A Delsarte–Yudin test of 4 mutually unbiased bases in dimension 13 as a ground state of −r on ℂP¹²

N = 52 pure states of a system with 13 levels act as classical particles. Unit vectors x and y have the distance r = √(1 − |⟨x,y⟩|²). The energy E sums −r over all 1326 pairs, and E₀ is its minimum. The candidate is 4 of the 14 mutually unbiased bases that are known to exist here.

Bounds are rounded outwards (lower ones down, upper ones up). Unlike other decimals, differences from a bound (also as percentages) use its printed value.

A vector is orthogonal to the 12 others of its basis, and has squared overlap 1/13 with the 39 in other bases.

With t = |⟨x,y⟩|², a pair has f(t) = −(1 − t)^(1/2). The zonal polynomials of ℂP¹² are P₁ = (13t − 1)/12, P₂ = (105t² − 28t + 1)/78, P₃ = (680t³ − 360t² + 45t − 1)/364, … Decimals are calculated from unrounded values, and then rounded.
t | partners n | f | P₁ | P₂ | P₃
0 | 12 | −1 | −1/12 | 1/78 | −1/364
1/13 | 39 | −0.96076892 | 0 | −15/2197 | 352/199927
So E/N = ½ Σ n f = −24.734994. The candidate's structure factors S_k = 1 + Σ n P_k are S₁ = 0, S₂ = 150/169, S₃ = 15928/15379, so it's a 1-design. Any configuration's S_k are sums of squares, and for h = Σ c_k P_k,
2E/N = 52c₀ − h(1) + Σ n (f − h) + Σ_(k≥1) c_k S_k.
A bound needs h ≤ f and c₁, c₂, … ≥ 0.

Interpolating f at its own 0, 1/13, 1/13 gives Newton coefficients −1, 0.510004, 0.13536246, and h = −0.96008238 + 0.49448138 P₁ + 0.10055497 P₂. It proves E₀/N ≥ −24.77962, and misses the candidate by (c₂S₂)/2 ≈ 0.0446.

With S₁ = 0 the 51 partners have the mean t = 1/17, so Jensen's inequality suggests a tangent there. At t = 1/17, f = −0.9701425 and f′ = 0.5153882, so the tangent is h = −0.96081421 + 0.47574296 P₁. The slack f − h = (t − 1/17)² f⁽²⁾(ξ)/2 is nonnegative, like every derivative of f. Hence E₀/N ≥ (52c₀ − h(1))/2 ≈ (52 × (−0.96081421) − (−0.48507125))/2, and
−24.73864 ≤ E₀/N ≤ −24.73499.

These bounds differ by 0.00365, which is 1.4% of the 0.255 saved over random positions. Of the slack, 75.7% comes from t = 0 and 24.3% from t = 1/13. The candidate is not a ground state: numerical descent reaches a verified E/N ≤ −24.73852, which is below the candidate's E/N by 0.00353, or 97% of the gap. So −24.73864 ≤ E₀/N ≤ −24.73852.